Cluster expansion of a lattice gas on the tetragonal lattice of chains: how to share the energy among clusters

The infinite tetragonal lattice of chains consists of the integer points (x, y, z), with metric R² = 3x² + 3y² + z². Each site has an occupation n = 0 or 1, and H = Σ V nᵢnⱼ + Σ W nᵢnⱼnₖ − Σ μ nᵢ, counting each pair once, with couplings labelled by symmetry class. W₁ acts on every image of the straight row (0,0,0), (0,0,1), (0,0,2) (1 per site). W₂ acts on every image of the right triangle (0,0,0), (1,0,0), (0,0,1) (8 per site).

class | R² | example | pairs per site
1 | 1 | (0,0,0) to (0,0,1) | 1
2 | 3 | (0,0,0) to (1,0,0) | 2

Bound the ground-state energy per site, E₀, for (V₁, V₂, W₁, W₂, μ) = (−4, 3, −1, 1, 22), (−3, −1, −1, 1, 2) and (8, 3, −1, 1, 29).

With spatial averages θ = ⟨n⟩, P = ⟨nᵢnⱼ⟩ and T = ⟨nᵢnⱼnₖ⟩, the energy per site is E = V₁P₁ + 2V₂P₂ + W₁T₁ + 8W₂T₂ − μθ. If a cluster's energy ε averages to E over its symmetry images, then E₀ ≥ min ε. Equal shares divide each coefficient by the number of such terms in the cluster. Optimized shares, from a linear program, move weight between terms that are congruent under the lattice's symmetries. Consistent marginals also allow differences of congruent products that are not in H, which average to zero too. Every bound is checked exactly on all states. The clusters need not be nested, and a site's letter also stands for its value.

sites | cluster | terms in θ, P₁, P₂, T₁, T₂ | states up to symmetry
7 | a (0,0,−1), b (0,−1,0), c (−1,0,0), d (0,0,0), e (1,0,0), f (0,1,0), g (0,0,1) | 7, 2, 4, 1, 8 | 36
8 | a (0,0,−1), b (1,0,−1), c (0,0,0), d (1,0,0), e (0,0,1), f (1,0,1), g (0,0,2), k (1,0,2) | 8, 6, 4, 4, 12 | 76
12 | a (0,0,0), b (1,0,0), c (0,1,0), d (1,1,0), e (0,0,1), f (1,0,1), g (0,1,1), k (1,1,1), l (0,0,2), m (1,0,2), o (0,1,2), p (1,1,2) | 12, 8, 12, 4, 32 | 378
14 | a (0,0,−2), b (0,0,−1), c (0,−1,0), d (−1,0,0), e (0,0,0), f (1,0,0), g (0,1,0), k (0,−1,1), l (−1,0,1), m (0,0,1), o (1,0,1), p (0,1,1), r (0,0,2), s (0,0,3) | 14, 9, 8, 4, 24 | 1812

The 7-site cluster can be checked by hand. The table below lists its states up to symmetry, with their sums of the terms in θ, P₁, P₂, T₁, T₂, and their energies.
For (−4, 3, −1, 1, 22), equal shares for (θ, P₁, P₂, T₁, T₂) are (−22/7, −2, 3/2, −1, 1), which gives ε₁ ≥ −132/7. Adding (97/42)(a + g) − (1/42)(b + c + e + f) − (95/21)d, which averages to 0, gives ε₁′ ≥ −43/3.
For (−3, −1, −1, 1, 2), equal shares are (−2/7, −3/2, −1/2, −1, 1), which gives ε₂ ≥ −34/7. Adding −(1/21)(a + g) − (8/21)(b + c + e + f) + (34/21)d, which averages to 0, gives ε₂′ ≥ −10/3.
For (8, 3, −1, 1, 29), equal shares are (−29/7, 4, 3/2, −1, 1), which gives ε₃ ≥ −174/7. Adding (1/7)(a + g) + (67/28)(b + c + e + f) − (69/7)d, which averages to 0, gives ε₃′ ≥ −15.

abcdefg | sums of its terms | 14ε₁ | 6ε₁′ | 14ε₂ | 6ε₂′ | 14ε₃ | 4ε₃′
0000000 | 0, 0, 0, 0, 0 | 0 | 0 | 0 | 0 | 0 | 0
0000001 | 1, 0, 0, 0, 0 | −44 | −5 | −4 | −2 | −58 | −16
0000010 | 1, 0, 0, 0, 0 | −44 | −19 | −4 | −4 | −58 | −7
0000011 | 2, 0, 0, 0, 0 | −88 | −24 | −8 | −6 | −116 | −23
0000110 | 2, 0, 0, 0, 0 | −88 | −38 | −8 | −8 | −116 | −14
0000111 | 3, 0, 0, 0, 0 | −132 | −43 | −12 | −10 | −174 | −30
0001000 | 1, 0, 0, 0, 0 | −44 | −46 | −4 | 8 | −58 | −56
0001001 | 2, 1, 0, 0, 0 | −116 | −63 | −29 | −3 | −60 | −56
0001010 | 2, 0, 1, 0, 0 | −67 | −56 | −15 | 1 | −95 | −57
0001011 | 3, 1, 1, 0, 1 | −125 | −67 | −26 | −4 | −83 | −53
0001110 | 3, 0, 2, 0, 0 | −90 | −66 | −26 | −6 | −132 | −58
0001111 | 4, 1, 2, 0, 2 | −134 | −71 | −23 | −5 | −106 | −50
0010100 | 2, 0, 0, 0, 0 | −88 | −38 | −8 | −8 | −116 | −14
0010101 | 3, 0, 0, 0, 0 | −132 | −43 | −12 | −10 | −174 | −30
0010110 | 3, 0, 0, 0, 0 | −132 | −57 | −12 | −12 | −174 | −21
0010111 | 4, 0, 0, 0, 0 | −176 | −62 | −16 | −14 | −232 | −37
0011100 | 3, 0, 2, 0, 0 | −90 | −66 | −26 | −6 | −132 | −58
0011101 | 4, 1, 2, 0, 2 | −134 | −71 | −23 | −5 | −106 | −50
0011110 | 4, 0, 3, 0, 0 | −113 | −76 | −37 | −13 | −169 | −59
0011111 | 5, 1, 3, 0, 3 | −143 | −75 | −20 | −6 | −129 | −47
0110110 | 4, 0, 0, 0, 0 | −176 | −76 | −16 | −16 | −232 | −28
0110111 | 5, 0, 0, 0, 0 | −220 | −81 | −20 | −18 | −290 | −44
0111110 | 5, 0, 4, 0, 0 | −136 | −86 | −48 | −20 | −206 | −60
0111111 | 6, 1, 4, 0, 4 | −152 | −79 | −17 | −7 | −152 | −44
1000001 | 2, 0, 0, 0, 0 | −88 | −10 | −8 | −4 | −116 | −32
1000011 | 3, 0, 0, 0, 0 | −132 | −29 | −12 | −8 | −174 | −39
1000111 | 4, 0, 0, 0, 0 | −176 | −48 | −16 | −12 | −232 | −46
1001001 | 3, 2, 0, 1, 0 | −202 | −86 | −68 | −20 | −76 | −60
1001011 | 4, 2, 1, 1, 2 | −197 | −84 | −51 | −15 | −85 | −53
1001111 | 5, 2, 2, 1, 4 | −192 | −82 | −34 | −10 | −94 | −46
1010101 | 4, 0, 0, 0, 0 | −176 | −48 | −16 | −12 | −232 | −46
1010111 | 5, 0, 0, 0, 0 | −220 | −67 | −20 | −16 | −290 | −53
1011101 | 5, 2, 2, 1, 4 | −192 | −82 | −34 | −10 | −94 | −46
1011111 | 6, 2, 3, 1, 6 | −187 | −80 | −17 | −5 | −103 | −39
1110111 | 6, 0, 0, 0, 0 | −264 | −86 | −24 | −20 | −348 | −60
1111111 | 7, 2, 4, 1, 8 | −182 | −78 | 0 | 0 | −112 | −32

For (−4, 3, −1, 1, 22), take vacancies only at (0,0,0), with periods (0,0,2), (1,1,0), (1,−1,0) (4-site cell, space group P4/mmm). Its moments (θ, P₁, P₂, T₁, T₂) are (3/4, 1/2, 1/2, 1/2, 1/4), so E₀ ≤ −14. The table gives a lowest state of each cluster under equal shares, and its lower bounds. Gaps, in brackets, are relative to the ordering energy (a uniformly random configuration’s energy minus this one’s), −77/8 + 14 = 35/8. Consistent marginals gain nothing over optimized shares on these clusters.

sites | lowest state | equal | optimized
7 | 1110111 | −132/7 (111%) | −43/3 (7.6%)
8 | 11010111 | −44/3 (15%) | −14
12 | 111101101111 | −89/6 (19%) | −14
14 | 11110111101111 | −452/21 (172%) | −14

So E₀ = −14. On 7 sites equal shares pick 1110111, which, averaged over the cluster's symmetries, gives ⟨d⟩ = 0 but ⟨a⟩ = 1, although these are congruent.

For (−3, −1, −1, 1, 2), take particles only where x + y ≡ 0 mod 2 (2-site cell, space group P4/mmm). Its moments are (1/2, 1/2, 0, 1/2, 0), so E₀ ≤ −3. Gaps, in brackets, are relative to the ordering energy, −11/8 + 3 = 13/8. Consistent marginals gain nothing over optimized shares on these clusters. An entry “same” repeats the bound to its left.

sites | lowest state | equal | optimized
7 | 1001001 | −34/7 (114%) | −10/3 (21%)
8 | 11010111 | −19/6 (10%) | −3
12 | 011001100110 | −3 | same
14 | 11110111101111 | −26/7 (44%) | −3

So E₀ = −3. On 7 sites equal shares pick 1001001, which gives ⟨b⟩ = 0 but ⟨a⟩ = 1.

For (8, 3, −1, 1, 29), take particles only where x + y + z ≡ 0 mod 2 (2-site cell, space group I4/mmm). Its moments are (1/2, 0, 0, 0, 0), so E₀ ≤ −29/2. Gaps, in brackets, are relative to the ordering energy, −81/8 + 29/2 = 35/8. Consistent marginals gain nothing over optimized shares on these clusters.

sites | lowest state | equal | optimized
7 | 1110111 | −174/7 (237%) | −15 (11%)
8 | 11011011 | −59/4 (5.7%) | −29/2
12 | 111100001111 | −46/3 (19%) | −29/2
14 | 11110111101111 | −410/21 (115%) | −29/2

So E₀ = −29/2.

The linear programs for the two largest clusters took 0.1 s on 12 sites and 0.9 s on 14 sites.